A Landau-level droplet of nine spin-polarized fermions at L = 46 with Gaussian repulsion: bounds from smaller clusters

Nine spin-polarized fermions in the plane are restricted to one Landau level, with orbitals of angular momentum 0, 1, 2, … and total angular momentum L = 46, which leaves 41 states. A pair of relative angular momentum m (odd) has the energy V_m = (1/2)^m, as for a Gaussian potential in the lowest level. Bound the least interaction energy E.

Bounds are rounded outwards (lower ones down, upper ones up), the certificate's constant down, and the first term of each S(x) up. Gaps come from the printed numbers.

The energy is Σ V_m n_m, where n_m ≥ 0 is the mean number of pairs with that m, so conditions on the n_m bound it from below. The m of the 36 pairs sum to 9/2 times the part of L that isn't in the centre of mass, so Σ m n_m ≤ 9·46/2 = 207, a mean m ≤ 23/4. The optimum, on the convex hull of V_m, is n₅ = 22.5 and n₇ = 13.5, with V₅ = 1/32 and V₇ = 1/128, so E ≥ 22.5·(1/32) + 13.5·(1/128) → 0.80.

The guiding-centre structure factor at wave number √x is a mean square. Averaged over directions, that says S(x) = 4.5 exp(x/2) + Σ n_m L_m(x) ≥ 0, with Laguerre's L_m. With the first term rounded up, that optimum has S(0.6) ≈ 6.08 + 22.5·(−0.534) + 13.5·(−0.504) ≈ −12.7. Imposing it at 19 points up to x = 5 gives 4.38, at n₁ ≈ 4.59, n₃ ≈ 16.47, n₇ ≈ 2.84, n₉ ≈ 6.04 and n₁₃ ≈ 6.06 (rounded afterwards). The rounded certificate is V_m ≥ 0.4048 − 0.0317 m + 0.452 L_m(0.6) + 0.0632 L_m(1.5) + 0.0225 L_m(2) for m = 1, 3, …, 45, so E ≥ 36·0.4048 − 0.0317·207 − 0.452·6.08 − 0.0632·9.53 − 0.0225·12.24 ≥ 4.38.

Clusters give another bound. Let e_k(M) be the least energy of k particles with angular momentum M. Any k of the nine have the same energy per pair as the whole, and a mean internal M ≤ 46(k − 1)/8, so the lower convex hull of e_k over all M ≤ 46 bounds that energy. Only M near the mean are listed, but the hull also takes in the others, bounded by diagonalization or by the hull for k − 1.
k = 3, mean M ≤ 23/2: for M = 7 to 16, e₃ ≥ 0.5332, 0.531, 0.2111, 0.2111, 0.2111, 0.0885, 0.0885, 0.0885, 0.0354, 0.0354. The hull rests on M = 9 and 12, so E ≥ (36/3)·[(1/6)·0.2111 + (5/6)·0.0885] ≥ 1.30.
k = 4, mean M ≤ 69/4: for M = 13 to 22, e₄ ≥ 0.9373, 0.6183, 0.6183, 0.6068, 0.592, 0.3196, 0.3196, 0.3109, 0.2966, 0.1796. The hull rests on M = 14 and 18, so E ≥ (36/6)·[(3/16)·0.6183 + (13/16)·0.3196] ≥ 2.25.
k = 5, mean M ≤ 23: for M = 18 to 28, e₅ ≥ 1.4661, 1.4661, 1.2033, 1.2033, 1.0377, 1.0377, 1.0081, 0.7468, 0.7468, 0.719, 0.7013. The hull rests on M = 20 and 25, so E ≥ (36/10)·[(2/5)·1.2033 + (3/5)·0.7468] ≥ 3.34.
k = 6, mean M ≤ 115/4: for M = 24 to 33, e₆ ≥ 2.3624, 2.0822, 2.0822, 1.9094, 1.9094, 1.7652, 1.5104, 1.5104, 1.5104, 1.3296. The hull rests on M = 25 and 30, so E ≥ (36/15)·[(1/4)·2.0822 + (3/4)·1.5104] ≥ 3.96.
k = 7, mean M ≤ 69/2: for M = 30 to 39, e₇ ≥ 3.4466, 3.171, 3.0451, 2.8093, 2.8093, 2.6904, 2.5002, 2.5002, 2.3421, 2.1193. The hull rests on M = 33 and 39, so E ≥ (36/21)·[(3/4)·2.8093 + (1/4)·2.1193] ≥ 4.52.
k = 8, mean M ≤ 161/4: for M = 36 to 45, e₈ ≥ 4.5086, 4.5086, 4.3022, 4.1521, 3.9115, 3.8154, 3.6206, 3.6206, 3.5253, 3.3539. The hull rests on M = 40 and 42, so E ≥ (36/28)·[(7/8)·3.9115 + (1/8)·3.6206] ≥ 4.98.

From above, the best single configuration, in the orbitals 1, 2, 3, 4, 5, 6, 7, 8, 10, has n₁, n₃, …, n₁₅ ≈ 9.01, 6.39, 5.75, 5.11, 3.92, 2.73, 1.75, 0.96 and, from all its unrounded n_m, E ≤ 5.54. Diagonalization gives 8.55, 7.47, 6.22, 4.53, 3.18, 2.06, 1.43, 1.11 and E ≤ 5.45.
bound | largest matrix | E ≥ | gap/5.45 | time
pairs | 1 | 0.80 | 85% | –
pairs and S(x) | 1 | 4.38 | 20% | 20 ms
k = 3 | 21 | 1.30 | 76% | 8 ms
k = 4 | 84 | 2.25 | 59% | 20 ms
k = 5 | 333 | 3.34 | 39% | 80 ms
k = 6 | 811 | 3.96 | 27% | 0.4 s
k = 7 | 860 | 4.52 | 17% | 0.4 s
k = 8 | 288 | 4.98 | 8.6% | 70 ms

For L = 43 to 48, the best of these methods, rerun at each L, put E in [5.48, 5.80], [5.31, 5.64], [5.14, 5.49], [4.98, 5.45], [4.81, 5.29], [4.65, 5.06].